Two electrons in an elliptic quantum dot

Two electrons in a trap with frequencies 1 and 1.8 have the relative Hamiltonian H = p² + ¼[x² + 3.24y²] + λ/r on ℝ², in oscillator units, with λ = 4. E₁ ≤ E₂ ≤ … are its singlet levels that are even in x and even in y.

Bounds, including ρ, are rounded outwards (lower ones down, upper ones up). Gaps come from the printed numbers.

At λ = 0, the levels (i + ½) + 1.8(j + ½), with i even and j even, begin with 1.4 at (0, 0), 3.4 at (2, 0), 5 at (0, 2), 5.4 at (4, 0), 7 at (2, 2), 7.4 at (6, 0) and 8.6 at (0, 4). The tangent 4/r ≥ 6/2.06 − 2r²/2.06³ takes 0.91514 off each squared trap frequency, leaving modes 0.2913 and 1.5247. So E₁ ≥ 3.820 from 2.9126 + 0.5 × 0.2913 + 0.5 × 1.5247 and E₂ ≥ 4.403 from 2.9126 + 2.5 × 0.2913 + 0.5 × 1.5247.

Trial functions are rᵏ cos lθ exp(−0.325r²), with θ the angle from the x axis and |l| ≤ k ≤ D, where the two lowest powers of l = 0 enter only as 1 + λr to keep ⟨H²⟩ finite. H sends rᵏ to (l² − k²)rᵏ⁻² + λrᵏ⁻¹ + (1.3k + 1.3)rᵏ + (0.3875 − 0.56 cos²θ)rᵏ⁺², and between l = 0, 2 and 4, cos²θ has diagonal 1/2, 1/2, 1/2 and couplings √(1/8) and 1/4.

Levels rise with λ, and if Eₙ₊₁ ≥ ρ, a state with mean η < ρ and variance σ² proves Eₙ ≥ η − σ²/(ρ − η). So start from E₇ ≥ 8.6, and raise λ while the Ritz value of E₆ (D = 28) stays under that.
λ | Ritz values just below η | η − σ²/(ρ − η) | from here on
2.1 | 4.87, 6.26, 6.86, 7.96 | 8.5394 − (2.5×10⁻¹³)/(8.6 − 8.5394) | E₆ ≥ 8.539
3.4 | 4.24, 5.65, 6.88, 7.63 | 8.4899 − (4.1×10⁻¹⁴)/(8.539 − 8.4899) | E₅ ≥ 8.489
4 | 4.57, 5.99, 7.15 | 7.9445 − (1.2×10⁻¹⁴)/(8.489 − 7.9445) | E₄ ≥ 7.944

At λ = 4, take ρ = 7.944. On the lowest three Ritz vectors, each negative eigenvalue μ of H − ρ against (H − ρ)² gives one of Lehmann's lower bounds ρ + 1/μ, from E₃ down. E₁'s gap is relative to its Coulomb shift 3.17.
D | functions | E₃ | E₂ | E₁ | σ² for E₁ | gap | time
4 | 8 | [6.43, 7.41] | [5.62, 6.10] | [4.554, 4.580] | 0.051 | 0.82% | 7 ms
6 | 15 | [6.93, 7.20] | [5.965, 6.002] | [4.5691, 4.5704] | 0.0037 | 0.041% | 10 ms
8 | 24 | [7.122, 7.158] | [5.9901, 5.9928] | [4.569823, 4.569882] | 0.00019 | 0.0019% | 10 ms
12 | 48 | [7.15406, 7.15427] | [5.9921709, 5.9921790] | [4.569862562, 4.569862663] | 3.4×10⁻⁷ | 3.2×10⁻⁶% | 30 ms
Neither 3.4 nor 4.403 could have served as Temple's ρ for E₁. E₁'s trial state has weights 0.7252, 0.2572, 0.0168, 0.0008 in l = 0, 2, 4, 6, and under 0.0001 in each other l.